24 free fermions in a polyomino of 14 squares

· · · · A
· B C D E
F G H · ·
I J K · ·
L M N · ·

A to N are unit squares. Spinless fermions fill the lowest 24 levels λₙ of the continuum −∇² in their union, which has hard walls. Bound each level and the total energy. Is Weyl's two-term formula a bound?

Bounds are rounded outwards (lower ones down, upper ones up). Gaps and percentages come from the printed numbers.

With area 14, the Li–Yau bound on the sum is 2π×24²/14 ≥ 258.5. Cutting the region into rectangles, and freeing each side that isn't entirely wall, lowers every level. A rectangle's levels are π² times the sum of (half-waves/length)² along x and y:

piece | size | hard on | levels/π²
AE | 1×2 | right, bottom, top | (1/2)² + (1/2)² = 1/2; (1/2)² + 1 = 5/4; too high: (1/2)² + (3/2)² = 5/2
BC | 2×1 | left, top | (1/4)² + (1/2)² = 5/16; (3/4)² + (1/2)² = 13/16; (5/4)² + (1/2)² = 29/16; (1/4)² + (3/2)² = 37/16; too high: (3/4)² + (3/2)² = 45/16
D | 1×1 | bottom, top | 0 + 1 = 1; 1 + 1 = 2; too high: 0 + 2² = 4
FGHIJKLMN | 3×3 | left, right, bottom | (1/3)² + (1/6)² = 5/36; (1/3)² + (1/2)² = 13/36; (2/3)² + (1/6)² = 17/36; (2/3)² + (1/2)² = 25/36; (1/3)² + (5/6)² = 29/36; 1 + (1/6)² = 37/36; (2/3)² + (5/6)² = 41/36; 1 + (1/2)² = 5/4; (1/3)² + (7/6)² = 53/36; 1 + (5/6)² = 61/36; (2/3)² + (7/6)² = 65/36; (4/3)² + (1/6)² = 65/36; (4/3)² + (1/2)² = 73/36; (1/3)² + (3/2)² = 85/36; 1 + (7/6)² = 85/36; (4/3)² + (5/6)² = 89/36; too high: (2/3)² + (3/2)² = 97/36

Hard partitions raise every level:

piece | size | levels/π²
A | 1×1 | 1 + 1 = 2; too high: 1 + 2² = 5
BCDE | 4×1 | (1/4)² + 1 = 17/16; (1/2)² + 1 = 5/4; (3/4)² + 1 = 25/16; 1 + 1 = 2; (5/4)² + 1 = 41/16; too high: (3/2)² + 1 = 13/4
FGHIJKLMN | 3×3 | (1/3)² + (1/3)² = 2/9; (1/3)² + (2/3)² = 5/9; (2/3)² + (1/3)² = 5/9; (2/3)² + (2/3)² = 8/9; (1/3)² + 1 = 10/9; 1 + (1/3)² = 10/9; (2/3)² + 1 = 13/9; 1 + (2/3)² = 13/9; (1/3)² + (4/3)² = 17/9; (4/3)² + (1/3)² = 17/9; 1 + 1 = 2; (2/3)² + (4/3)² = 20/9; (4/3)² + (2/3)² = 20/9; 1 + (4/3)² = 25/9; (4/3)² + 1 = 25/9; (1/3)² + (5/3)² = 26/9; (5/3)² + (1/3)² = 26/9; (2/3)² + (5/3)² = 29/9; (5/3)² + (2/3)² = 29/9; too high: (4/3)² + (4/3)² = 32/9

Crouzeix–Raviart levels μₙ on triangles of diameter at most h give 1/λₙ ≤ 1/μₙ + (0.1893h)² (Liu). This proves λ₂₆ ≥ 30.6, which lets the Lehmann–Goerisch method turn 25 piecewise polynomial Ritz functions into lower bounds. Level by level, there are four lower bounds and two upper ones:

n | ≥ cut | ≥ enclosing 5×5 box | ≥ Liu | ≥ Lehmann | ≤ Ritz | ≤ partitioned
1 | 1.37 | 0.78 | 1.93 | 1.94006 | 1.94007 | 2.20
2 | 3.08 | 1.97 | 3.99 | 4.01011 | 4.01012 | 5.49
3 | 3.56 | 1.97 | 5.39 | 5.40498 | 5.40499 | 5.49
4 | 4.66 | 3.15 | 6.58 | 6.61092 | 6.61093 | 8.78
5 | 4.93 | 3.94 | 8.68 | 8.72385 | 8.72386 | 10.49
6 | 6.85 | 3.94 | 9.20 | 9.28723 | 9.28727 | 10.97
7 | 7.95 | 5.13 | 10.05 | 10.12876 | 10.12879 | 10.97
8 | 8.01 | 5.13 | 10.91 | 10.96657 | 10.96659 | 12.34
9 | 9.86 | 6.71 | 11.91 | 11.98352 | 11.98354 | 14.26
10 | 10.14 | 6.71 | 13.12 | 13.19742 | 13.19744 | 14.26
11 | 11.24 | 7.10 | 14.10 | 14.17870 | 14.17872 | 15.43
12 | 12.33 | 7.89 | 15.20 | 15.29723 | 15.29724 | 18.65
13 | 12.33 | 7.89 | 17.09 | 17.23621 | 17.23624 | 18.65
14 | 14.53 | 9.86 | 17.59 | 17.70857 | 17.70860 | 19.74
15 | 16.72 | 9.86 | 18.36 | 18.52936 | 18.52938 | 19.74
16 | 17.82 | 10.26 | 19.60 | 19.73920 | 19.73921 | 19.74
17 | 17.82 | 10.26 | 20.33 | 20.51737 | 20.51745 | 21.94
18 | 17.88 | 11.44 | 21.26 | 21.45330 | 21.45336 | 21.94
19 | 19.73 | 11.44 | 22.73 | 22.95856 | 22.95874 | 25.30
20 | 20.01 | 12.63 | 24.08 | 24.35103 | 24.35118 | 27.42
21 | 22.82 | 13.42 | 24.89 | 25.13840 | 25.13881 | 27.42
22 | 23.30 | 13.42 | 26.29 | 26.56503 | 26.56576 | 28.52
23 | 23.30 | 14.60 | 27.98 | 28.34072 | 28.34156 | 28.52
24 | 24.39 | 14.60 | 28.54 | 28.87435 | 28.87632 | 31.81

Below, bracketing sums the cut and partitioned columns, and the finer Liu row and the last row sum theirs. The other rows are separate runs. Rows with a polynomial degree use Lehmann–Goerisch and Ritz, on meshes that are plain or graded towards the re-entrant corners. Liu's totals are compared with the last upper bound.

method | size | total ≥ | total ≤ | gap/upper | time
bracketing | 4 and 3 pieces | 314 | 421 | 25% | –
Liu, h = 0.35 | 632 edges | 338.7 | – | 12% | 0.1 s
Liu, h = 0.088 | 10592 edges | 379.8 | – | 0.87% | 1.7 s
degree 2 | 185 functions | no bound, as Ritz value 25 is 31.36 | 398.4 | – | 20 ms
degree 3 | 445 functions | 376.2 | 384.1 | 2.1% | 60 ms
degree 3, graded | 751 functions | 378.8 | 383.8 | 1.3% | 0.1 s
degree 5, graded | 3041 functions | 383.1414 | 383.1462 | 0.0013% | 0.4 s

With perimeter 20, Weyl's (14λ − 20√λ)/(4π) = n − 1/2 gives 2.87, 4.31, 5.64, 6.89, 8.11, 9.29, 10.5, 11.6, 12.7, 13.8, 14.9, 16.0, 17.1, 18.2, 19.3, 20.4, 21.4, 22.5, 23.5, 24.6, 25.6, 26.7, 27.7, 28.8. It is over 0.6% too high for n = 1, 2, 3, 4, 7, 8, 9, 10, 11, 12, 14, 15, 16, 17, 18, 19, 20 and 21 and over 0.6% too low for n = 5, 13 and 23, so it bounds the levels from neither side. Its total is 392.